# A lower bound on the energy of every unrestricted Hartree–Fock determinant with a given spin projection: the π and unpaired electrons of the methyleneamidogen radical

The methyleneamidogen radical (CH₂N, SMILES C=[N]). It lies in the yz plane. Bond lengths in Å: C–N 1.21. We keep 3 electrons in 3 localized ROHF/6-31G* orbitals of the doublet, and freeze the other 12. Filled in the mean field: 1 = πx(C–N). Half filled: 2 = py(N). Empty: 3 = πx*(C–N).

H = Σ h_pq E_pq + ½ Σ (pq|rs) (E_pq E_rs − δ_qr E_ps), where E_pq = a†_p↑ a_q↑ + a†_p↓ a_q↓. It is defined by these rounded integrals, in units of 10 millihartree, with h_pq = h_qp and (pq|rs) = (qp|rs) = (rs|pq). Any others are zero.
h11 = −146, h22 = −141, h33 = −110, h13 = 16
(11|11) = 52, (11|22) = 48, (11|33) = 52, (22|22) = 62, (22|33) = 48, (33|33) = 55
(12|12) = 2, (13|13) = 15, (23|23) = 2
(11|13) = −4, (22|13) = −12, (33|13) = −2
(12|23) = −2

Proved bounds are rounded outwards, and the gaps between them come from the printed numbers. Means, estimates and other approximate numbers below are rounded one at a time, so a list of them can miss its exact total in the last digit, and one that shows as zero may just be small.

Let E be the lowest energy of any single determinant with two up and one down electron, whose orbitals are real combinations of these and may differ between the spins. A self-consistent field calculation finds only a stationary point. The aim is to prove how far below it the global minimum can be.

## The energy as a quadratic polynomial

A determinant is described by a density matrix γ for each spin, which is symmetric, has γ² = γ, and has the number of electrons as its trace. The mean-field determinant |2↑0⟩ has the energy −287. If δ↑ and δ↓ are the changes in γ from it, and δ is their sum, the energy changes by exactly
Σ_σ tr F_σ δ_σ + ½ Σ (pq|rs) δ_pq δ_rs − ½ Σ_σ Σ (pr|qs) δ_σpq δ_σrs.
Its Fock matrix F_σpq = h_pq + Σ (pq|rs)(γ↑ + γ↓)_rs − Σ (pr|qs) γ_σrs is
for spin up: F11 = −48, F22 = −47, F33 = 25, F13 = 2
for spin down: F11 = −46, F22 = 15, F33 = 27
The exchange term makes this polynomial non-convex. But we may add Σ_σ tr Λ_σ (γ_σ² − γ_σ) for any symmetric matrices Λ, as that is zero for every determinant. It adds tr Λ δ² to the quadratic part. If that makes it positive definite, completing the square gives a lower bound. We settle for the first such bound that comes within 2 millihartree of our upper bound, if one does.

## The natural multipliers

To cancel the linear terms among the filled orbitals and among the empty ones, take Λ = γ (μ − F) γ + (1 − γ)(F − μ)(1 − γ), where μ is free because the trace of δ_σ is zero. That leaves only the elements of F between filled and empty orbitals, which vanish at a stationary point. Choose μ to make the quadratic part as positive as possible:
for spin up, μ = 17: Λ11 = 65, Λ22 = 64, Λ33 = 8
for spin down, μ = −21: Λ11 = 25, Λ22 = 36, Λ33 = 48

Two kinds of change are most likely to make the quadratic part negative, because they move the two spins oppositely and so cost no Coulomb energy. Let Δ = F_aa − F_ii, averaged over the spins that move. Rotating a filled orbital i towards an empty one a, with δ↑_ia = −δ↓_ia = x, gives 2x² (Δ − (ii|aa) − (ia|ia)). Moving occupation, with δ↑_aa = −δ↑_ii = −δ↓_aa = δ↓_ii = x, gives 2x² (Δ − ½ (ii|ii) − ½ (aa|aa) + (ia|ia)). When only one spin can move, either kind gives x² (Δ − (ii|aa) + (ia|ia)).

| i → a | Δ | bracket for rotating | bracket for moving occupation |
| --- | --- | --- | --- |
| 1 → 2, down only | 61 | 15 | 15 |
| 1 → 3 | 73 | 6 | 34.5 |
| 2 → 3, up only | 72 | 26 | 26 |

An exact Cholesky factorization shows that the quadratic part is positive definite on traceless δ↑ and δ↓. Its lowest eigenvalue, for tr δ↑² + tr δ↓² = 1, is about 2.8. Completing the square on the linear terms that remain puts the polynomial's minimum at most 0.38 below −287, so E ≥ −287.38.

## A lower determinant

Going downhill numerically from 40 random starts, and keeping the lowest result, leads to these orbitals, as unnormalized combinations of orbitals 1 to 3:
for spin up: (1, 0, −0.15) and (0, 1, 0)
for spin down: (1, 0, 0.12)
Its occupations are about (1.96, 1.00, 0.04), and its mean of S² is about 0.82. Evaluating its energy exactly gives E ≤ −287.32, which is about 0.32 below the mean field.

## What correlation adds

Let E′ be the lowest energy of any state of 3 electrons.

H is small enough to diagonalize numerically, so we use the ground state and its energy to choose a short trial state, allowing up to six configurations and 20 determinants in all. For an upper bound, mix these configurations, where |2↑0⟩ means a†_1↑ a†_1↓ a†_2↑ acting on the vacuum, and so on:
φ1 = |2↑0⟩
φ2 = |0↑2⟩
φ3 = |↑↑↓⟩ − 2|↑↓↑⟩ + |↓↑↑⟩
The determinant |2↑0⟩ has the energy −2·146 − 141 + 52 + 2·48 − 2 = −287. By the Slater–Condon rules, the lower triangle of ⟨φi|H + 287|φj⟩ is
φ1: 0
φ2: 15, 75
φ3: 6, −6, 150
Take ψ′ = 20 φ1 − 4 φ2 − φ3. Then ⟨ψ′|H + 287|ψ′⟩ = −1338 and ⟨ψ′|ψ′⟩ = 422, so E′ ≤ −287 − 1338/422 ≤ −290.17.

So no such determinant comes within 2.79 of the true energy.

## Result

So −287.38 ≤ E ≤ −287.32 is proved for this Hamiltonian. No such determinant is more than 0.06 below the one that was found.

# The same method for the π and unpaired electrons of the methyleneamidogen radical with its C–H3 and C–H4 bonds stretched to 1.95 Å

The methyleneamidogen radical (CH₂N, SMILES C=[N]), with its C–H3 and C–H4 bonds stretched from 1.10 to 1.95 Å. It lies in the yz plane. Bond lengths in Å: C–N 1.21. We keep 3 electrons in 3 localized ROHF/6-31G* orbitals of the doublet, and freeze the other 12. Filled in the mean field: 1 = πx(C–N). Half filled: 2 = py(N) + s(H3) − s(H4). Empty: 3 = πx*(C–N).

H = Σ h_pq E_pq + ½ Σ (pq|rs) (E_pq E_rs − δ_qr E_ps), where E_pq = a†_p↑ a_q↑ + a†_p↓ a_q↓. It is defined by these rounded integrals, in units of 10 millihartree, with h_pq = h_qp and (pq|rs) = (qp|rs) = (rs|pq). Any others are zero.
h11 = −129, h22 = −96, h33 = −92, h13 = 6
(11|11) = 52, (11|22) = 30, (11|33) = 52, (22|22) = 33, (22|33) = 31, (33|33) = 54
(12|12) = 1, (13|13) = 15, (23|23) = 1
(11|13) = −5, (22|13) = −2, (33|13) = −1

Let E be the lowest energy of any single determinant with two up and one down electron, whose orbitals are real combinations of these and may differ between the spins.

## The energy as a quadratic polynomial

The mean-field determinant |2↑0⟩ has the energy −243.
Its Fock matrix F_σpq = h_pq + Σ (pq|rs)(γ↑ + γ↓)_rs − Σ (pr|qs) γ_σrs is
for spin up: F11 = −48, F22 = −37, F33 = 27, F13 = −1
for spin down: F11 = −47, F22 = −4, F33 = 28, F13 = −1

## The natural multipliers

Choose μ to make the quadratic part as positive as possible:
for spin up, μ = 14: Λ11 = 62, Λ22 = 51, Λ33 = 13
for spin down, μ = −24: Λ11 = 23, Λ22 = 20, Λ33 = 52

| i → a | Δ | bracket for rotating | bracket for moving occupation |
| --- | --- | --- | --- |
| 1 → 2, down only | 43 | 14 | 14 |
| 1 → 3 | 75 | 8 | 37 |
| 2 → 3, up only | 64 | 34 | 34 |

An exact Cholesky factorization shows that the quadratic part is positive definite on traceless δ↑ and δ↓. Its lowest eigenvalue, for tr δ↑² + tr δ↓² = 1, is about 2.3. Completing the square on the linear terms that remain puts the polynomial's minimum at most 0.03 below −243, so E ≥ −243.03.

Going downhill numerically from 40 random starts gets only about 0.029 below the mean field, so we keep the mean-field determinant.

## What correlation adds

Let E′ be the lowest energy of any state of 3 electrons.

H is small enough to diagonalize numerically, so we use the ground state and its energy to choose a short trial state, allowing up to six configurations and 20 determinants in all. For an upper bound, mix these configurations, where |2↑0⟩ means a†_1↑ a†_1↓ a†_2↑ acting on the vacuum, and so on:
φ1 = |2↑0⟩
φ2 = |0↑2⟩
The determinant |2↑0⟩ has the energy −2·129 − 96 + 52 + 2·30 − 1 = −243. By the Slater–Condon rules, the lower triangle of ⟨φi|H + 243|φj⟩ is
φ1: 0
φ2: 15, 78
Take ψ′ = 10 φ1 − 2 φ2. Then ⟨ψ′|H + 243|ψ′⟩ = −288 and ⟨ψ′|ψ′⟩ = 104, so E′ ≤ −243 − 288/104 ≤ −245.76.

So no such determinant comes within 2.73 of the true energy.

## Result

So −243.03 ≤ E ≤ −243.00 is proved for this Hamiltonian. No such determinant is more than 0.03 below the mean-field one.

# The same method for the π and unpaired electrons of the methyleneamidogen radical with its C–H3 and C–H4 bonds stretched to 2.30 Å

The methyleneamidogen radical (CH₂N, SMILES C=[N]), with its C–H3 and C–H4 bonds stretched from 1.10 to 2.30 Å. Bond lengths in Å: C–N 1.21. We keep 3 electrons in 3 localized ROHF/6-31G* orbitals of the doublet, and freeze the other 12. Filled in the mean field: 1 = π(C–N). Half filled: 2 = s(H3) − s(H4). Empty: 3 = π*(C–N).

H = Σ h_pq E_pq + ½ Σ (pq|rs) (E_pq E_rs − δ_qr E_ps), where E_pq = a†_p↑ a_q↑ + a†_p↓ a_q↓. It is defined by these rounded integrals, in units of 10 millihartree, with h_pq = h_qp and (pq|rs) = (qp|rs) = (rs|pq). Any others are zero.
h11 = −117, h22 = −82, h33 = −81, h13 = 3
(11|11) = 52, (11|22) = 22, (11|33) = 52, (22|22) = 35, (22|33) = 22, (33|33) = 54
(13|13) = 15
(11|13) = −5, (22|13) = 1, (33|13) = −1

Let E be the lowest energy of any single determinant with two up and one down electron, whose orbitals are real combinations of these and may differ between the spins.

## The energy as a quadratic polynomial

The mean-field determinant |2↑0⟩ has the energy −220.
Its Fock matrix F_σpq = h_pq + Σ (pq|rs)(γ↑ + γ↓)_rs − Σ (pr|qs) γ_σrs is
for spin up: F11 = −43, F22 = −38, F33 = 30, F13 = −1
for spin down: F11 = −43, F22 = −3, F33 = 30, F13 = −1

## The natural multipliers

Choose μ to make the quadratic part as positive as possible:
for spin up, μ = 16: Λ11 = 59, Λ22 = 54, Λ33 = 14
for spin down, μ = −20: Λ11 = 23, Λ22 = 17, Λ33 = 50

| i → a | Δ | bracket for rotating | bracket for moving occupation |
| --- | --- | --- | --- |
| 1 → 2, down only | 40 | 18 | 18 |
| 1 → 3 | 73 | 6 | 35 |
| 2 → 3, up only | 68 | 46 | 46 |

An exact Cholesky factorization shows that the quadratic part is positive definite on traceless δ↑ and δ↓. Its lowest eigenvalue, for tr δ↑² + tr δ↓² = 1, is about 1.3. Completing the square on the linear terms that remain puts the polynomial's minimum at most 0.04 below −220, so E ≥ −220.04.

Going downhill numerically from 40 random starts gets only about 0.030 below the mean field, so we keep the mean-field determinant.

## What correlation adds

Let E′ be the lowest energy of any state of 3 electrons.

H is small enough to diagonalize numerically, so we use the ground state and its energy to choose a short trial state, allowing up to six configurations and 20 determinants in all. For an upper bound, mix these configurations, where |2↑0⟩ means a†_1↑ a†_1↓ a†_2↑ acting on the vacuum, and so on:
φ1 = |2↑0⟩
φ2 = |0↑2⟩
The determinant |2↑0⟩ has the energy −2·117 − 82 + 52 + 2·22 = −220. By the Slater–Condon rules, the lower triangle of ⟨φi|H + 220|φj⟩ is
φ1: 0
φ2: 15, 74
Take ψ′ = 10 φ1 − 2 φ2. Then ⟨ψ′|H + 220|ψ′⟩ = −304 and ⟨ψ′|ψ′⟩ = 104, so E′ ≤ −220 − 304/104 ≤ −222.92.

So no such determinant comes within 2.88 of the true energy.

## Result

So −220.04 ≤ E ≤ −220.00 is proved for this Hamiltonian. No such determinant is more than 0.04 below the mean-field one.

# The same method for one Se–H σ bond and two lone pairs of hydrogen selenide with its Se–H3 bond stretched to 2.60 Å

Hydrogen selenide (H₂Se, SMILES [SeH2]), with its Se–H3 bond stretched from 1.44 to 2.60 Å. We keep 6 electrons in 4 localized RHF/def2-SVP orbitals, and freeze the other 30. Filled in the mean field: 1 = s(Se), 2 = σ(Se–H3), 3 = p(Se). Empty: 4 = σ*(Se–H3).

H = Σ h_pq E_pq + ½ Σ (pq|rs) (E_pq E_rs − δ_qr E_ps), where E_pq = a†_p↑ a_q↑ + a†_p↓ a_q↓. It is defined by these rounded integrals, in units of 10 millihartree, with h_pq = h_qp and (pq|rs) = (qp|rs) = (rs|pq). Any others are zero.
h11 = −257, h22 = −186, h33 = −210, h44 = −178, h12 = −8, h14 = −5, h24 = −31
(11|11) = 52, (11|22) = 29, (11|33) = 42, (11|44) = 31, (22|22) = 38, (22|33) = 28, (22|44) = 38, (33|33) = 43, (33|44) = 29, (44|44) = 41
(12|12) = 3, (13|13) = 8, (14|14) = 5, (23|23) = 1, (24|24) = 15, (34|34) = 1
(11|12) = −1, (11|14) = −1, (11|24) = 11, (22|12) = 3, (22|14) = 3, (22|24) = −5, (33|24) = 9, (44|12) = 1, (44|14) = 2, (44|24) = −6
(12|14) = 4, (14|24) = −1, (23|34) = 1

Let E be the lowest energy of any single determinant with three up and three down electrons, whose orbitals are real combinations of these and may differ between the spins.

## The energy as a quadratic polynomial

The mean-field determinant |2220⟩ has the energy −801.
Its Fock matrix F_σpq = h_pq + Σ (pq|rs)(γ↑ + γ↓)_rs − Σ (pr|qs) γ_σrs is
for both spins: F11 = −74, F22 = −38, F33 = −36, F44 = −3, F12 = −6, F24 = −1

## The natural multipliers

Choose μ to make the quadratic part as positive as possible:
for both spins, μ = −12: Λ11 = 62, Λ22 = 26, Λ33 = 24, Λ44 = 9, Λ12 = 6

| i → a | Δ | bracket for rotating | bracket for moving occupation |
| --- | --- | --- | --- |
| 1 → 4 | 71 | 35 | 29.5 |
| 2 → 4 | 35 | −18 | 10.5 |
| 3 → 4 | 33 | 3 | −8 |

Here the quadratic part isn't positive. Its lowest eigenvalue, for tr δ↑² + tr δ↓² = 1, is about −12. For example, with the nonzero elements
δ↑33 = 1, δ↑44 = −1, δ↑24 = 1, δ↓33 = −1, δ↓44 = 1, δ↓24 = −1
it is −80. Either there is a lower determinant, or these multipliers are too weak to show that there isn't.

## A lower determinant

Going downhill numerically from 40 random starts, and keeping the lowest result, leads to these orbitals, as unnormalized combinations of orbitals 1 to 4:
for spin up: (1, 0, 0, −0.06), (0, 1, 0, 0.66) and (0, 0, 1, 0)
for spin down: (1, 0, 0, 0.12), (0, 1, 0, −0.65) and (0, 0, 1, 0)
Its occupations are about (1.99, 1.40, 2.00, 0.61), and its mean of S² is about 0.85. Evaluating its energy exactly gives E ≤ −806.63, which is about 5.63 below the mean field.

Its Fock matrix, which the working uses unrounded, has these elements, apart from any that round to zero:
for spin up: F11 = −77.4, F22 = −25.9, F33 = −36.4, F44 = −3.1, F12 = −6.8, F14 = 1, F24 = −25.8
for spin down: F11 = −69.4, F22 = −35.4, F33 = −34.5, F44 = −14.5, F12 = −6.8, F14 = −3.9, F24 = 22.5

With the same rule for Λ about this determinant, the best choice is μ = −16 for spin up and μ = −14 for spin down.

The quadratic part's lowest eigenvalue is then about −1.3, which isn't enough.

## Using the limits on the occupations

So far nothing says directly that each occupation lies between 0 and 1. The term (pp|pp) δ↑_pp δ↓_pp can then be negative even for a filled or an empty orbital, by taking one spin's occupation outside that range. But γ↑_pp γ↓_pp and (1 − γ↑_pp)(1 − γ↓_pp) are nonnegative, so we may subtract multiples of them, which cancels part of that term. Tuning for the most positive quadratic part, with a penalty on large multiples, and then rounding, subtract
2(1 − γ↑33)(1 − γ↓33)

With the same rule for Λ about this determinant, the best choice is μ = −17 for spin up and μ = −15 for spin down.

The quadratic part's lowest eigenvalue is then about −1.1, which isn't enough.

## Tuning all the multipliers

Large enough multipliers always make the quadratic part positive, but they leave a linear term, and completing the square then costs something. Tuning all the multipliers numerically for the best bound, with a safety margin so that the quadratic part stays positive when they are rounded, gives
for spin up: Λ11 = 57.4, Λ22 = 32.6, Λ33 = 18.7, Λ44 = 22.2, Λ12 = 4.6, Λ14 = 0.9, Λ24 = −5.4
for spin down: Λ11 = 58.4, Λ22 = 33.1, Λ33 = 19, Λ44 = 22.9, Λ12 = 4.7, Λ14 = 0.7, Λ24 = −5.2
and, in place of any earlier ones, the nonnegative products to subtract are 81.4(1 − γ↑11)(1 − γ↓11) + 10(1 − γ↑33)(1 − γ↓33).

An exact Cholesky factorization shows that the quadratic part is positive definite on traceless δ↑ and δ↓. Its lowest eigenvalue, for tr δ↑² + tr δ↓² = 1, is about 0.14. Completing the square on the linear terms that remain puts the polynomial's minimum at most 1.46 below −806.63, so E ≥ −808.09.

That leaves room for a lower determinant, so we try 260 more random starts, but they do no better than the first 40.

## Result

So −808.09 ≤ E ≤ −806.63 is proved for this Hamiltonian. No such determinant is more than 1.46 below the one that was found.

# The same method for 5 electrons in 4 orbitals of the radical cation of thioformaldehyde

CH₂S⁺, the radical cation of thioformaldehyde (SMILES C=S). It lies in the yz plane. Bond lengths in Å: C–S 1.58. We keep 5 electrons in 4 localized ROHF/6-31G* orbitals of the doublet, and freeze the other 18. Filled in the mean field: 1 = s(S), 2 = πx(C–S). Half filled: 3 = py(S). Empty: 4 = πx*(C–S).

H = Σ h_pq E_pq + ½ Σ (pq|rs) (E_pq E_rs − δ_qr E_ps), where E_pq = a†_p↑ a_q↑ + a†_p↓ a_q↓. It is defined by these rounded integrals, in units of 5 millihartree, with h_pq = h_qp and (pq|rs) = (qp|rs) = (rs|pq). Any others are zero.
h11 = −559, h22 = −458, h33 = −470, h44 = −362, h24 = 51
(11|11) = 116, (11|22) = 81, (11|33) = 95, (11|44) = 65, (22|22) = 86, (22|33) = 78, (22|44) = 80, (33|33) = 96, (33|44) = 66, (44|44) = 97
(12|12) = 11, (13|13) = 19, (14|14) = 7, (23|23) = 4, (24|24) = 22, (34|34) = 2
(11|24) = −21, (22|24) = −5, (33|24) = −13, (44|24) = 15
(12|14) = −9, (23|34) = −2

Let E be the lowest energy of any single determinant with three up and two down electrons, whose orbitals are real combinations of these and may differ between the spins.

## The energy as a quadratic polynomial

The mean-field determinant |22↑0⟩ has the energy −1677.
Its Fock matrix F_σpq = h_pq + Σ (pq|rs)(γ↑ + γ↓)_rs − Σ (pr|qs) γ_σrs is
for spin up: F11 = −216, F22 = −147, F33 = −147, F44 = −37, F24 = 2
for spin down: F11 = −197, F22 = −143, F33 = −51, F44 = −35

## The natural multipliers

Choose μ to make the quadratic part as positive as possible:
for spin up, μ = −99: Λ11 = 117, Λ22 = 48, Λ33 = 48, Λ44 = 62
for spin down, μ = −117: Λ11 = 80, Λ22 = 26, Λ33 = 66, Λ44 = 82

| i → a | Δ | bracket for rotating | bracket for moving occupation |
| --- | --- | --- | --- |
| 1 → 3, down only | 146 | 70 | 70 |
| 1 → 4 | 170.5 | 98.5 | 71 |
| 2 → 3, down only | 92 | 18 | 18 |
| 2 → 4 | 109 | 7 | 39.5 |
| 3 → 4, up only | 110 | 46 | 46 |

Here the quadratic part isn't positive. Its lowest eigenvalue, for tr δ↑² + tr δ↓² = 1, is about −2.6. For example, with the nonzero elements
δ↑33 = 1, δ↑44 = −1, δ↑24 = −2, δ↓11 = −1, δ↓44 = 1, δ↓24 = 2
it is −19. Either there is a lower determinant, or these multipliers are too weak to show that there isn't.

## A lower determinant

Going downhill numerically from 40 random starts, and keeping the lowest result, leads to these orbitals, as unnormalized combinations of orbitals 1 to 4:
for spin up: (1, 0, 0, 0), (0, 1, 0, −0.12) and (0, 0, 1, 0)
for spin down: (1, 0, 0, 0) and (0, 1, 0, 0.11)
Its occupations are about (2.00, 1.97, 1.00, 0.03), and its mean of S² is about 0.80. Evaluating its energy exactly gives E ≤ −1677.25, which is about 0.25 below the mean field.

Its Fock matrix, which the working uses unrounded, has these elements, apart from any that round to zero:
for spin up: F11 = −218.1, F22 = −147.3, F33 = −147.5, F44 = −34.4, F24 = 13.9
for spin down: F11 = −195, F22 = −141.2, F33 = −50.6, F44 = −39, F24 = −11.2

With the same rule for Λ about this determinant, the best choice is μ = −104 for spin up and μ = −108 for spin down.

The quadratic part's lowest eigenvalue is then about −2.9, which isn't enough.

## Using the limits on the occupations

Tuning for the most positive quadratic part, with a penalty on large multiples, and then rounding, subtract
98 γ↑44 γ↓44

Use the same rule for Λ. Choose μ to make the quadratic part as positive as possible, and round:
for spin up, μ = −102: Λ11 = 116.1, Λ22 = 47.3, Λ33 = 45.5, Λ44 = 69, Λ24 = 2.6
for spin down, μ = −98: Λ11 = 97, Λ22 = 44.6, Λ33 = 47.4, Λ44 = 60, Λ24 = −1.7

An exact Cholesky factorization shows that the quadratic part is positive definite on traceless δ↑ and δ↓. Its lowest eigenvalue, for tr δ↑² + tr δ↓² = 1, is about 1.3. Completing the square on the linear terms that remain puts the polynomial's minimum at most 0.26 below −1677.25, so E ≥ −1677.51.

Tuning all the multipliers numerically would raise the lower bound to about −1677.27 (computed, not proved), but we keep the simpler proof.

## What correlation adds

Let E′ be the lowest energy of any state of 5 electrons.

H is small enough to diagonalize numerically, so we use the ground state and its energy to choose a short trial state, allowing up to six configurations and 20 determinants in all. For an upper bound, mix these configurations, where |22↑0⟩ means a†_1↑ a†_1↓ a†_2↑ a†_2↓ a†_3↑ acting on the vacuum, and so on:
φ1 = |22↑0⟩
φ2 = |20↑2⟩
φ3 = |2↑↑↓⟩ − |2↑↓↑⟩
The determinant |22↑0⟩ has the energy −2·559 − 2·458 − 470 + 116 + 86 + 4·81 + 2·95 + 2·78 − 2·11 − 19 − 4 = −1677. By the Slater–Condon rules, the lower triangle of ⟨φi|H + 1677|φj⟩ is
φ1: 0
φ2: 22, 125
φ3: 2, −24, 86
Take ψ′ = 20 φ1 − 4 φ2 − φ3. Then ⟨ψ′|H + 1677|ψ′⟩ = −1706 and ⟨ψ′|ψ′⟩ = 418, so E′ ≤ −1677 − 1706/418 ≤ −1681.08.

So no such determinant comes within 3.57 of the true energy.

## Result

So −1677.51 ≤ E ≤ −1677.25 is proved for this Hamiltonian. No such determinant is more than 0.26 below the one that was found.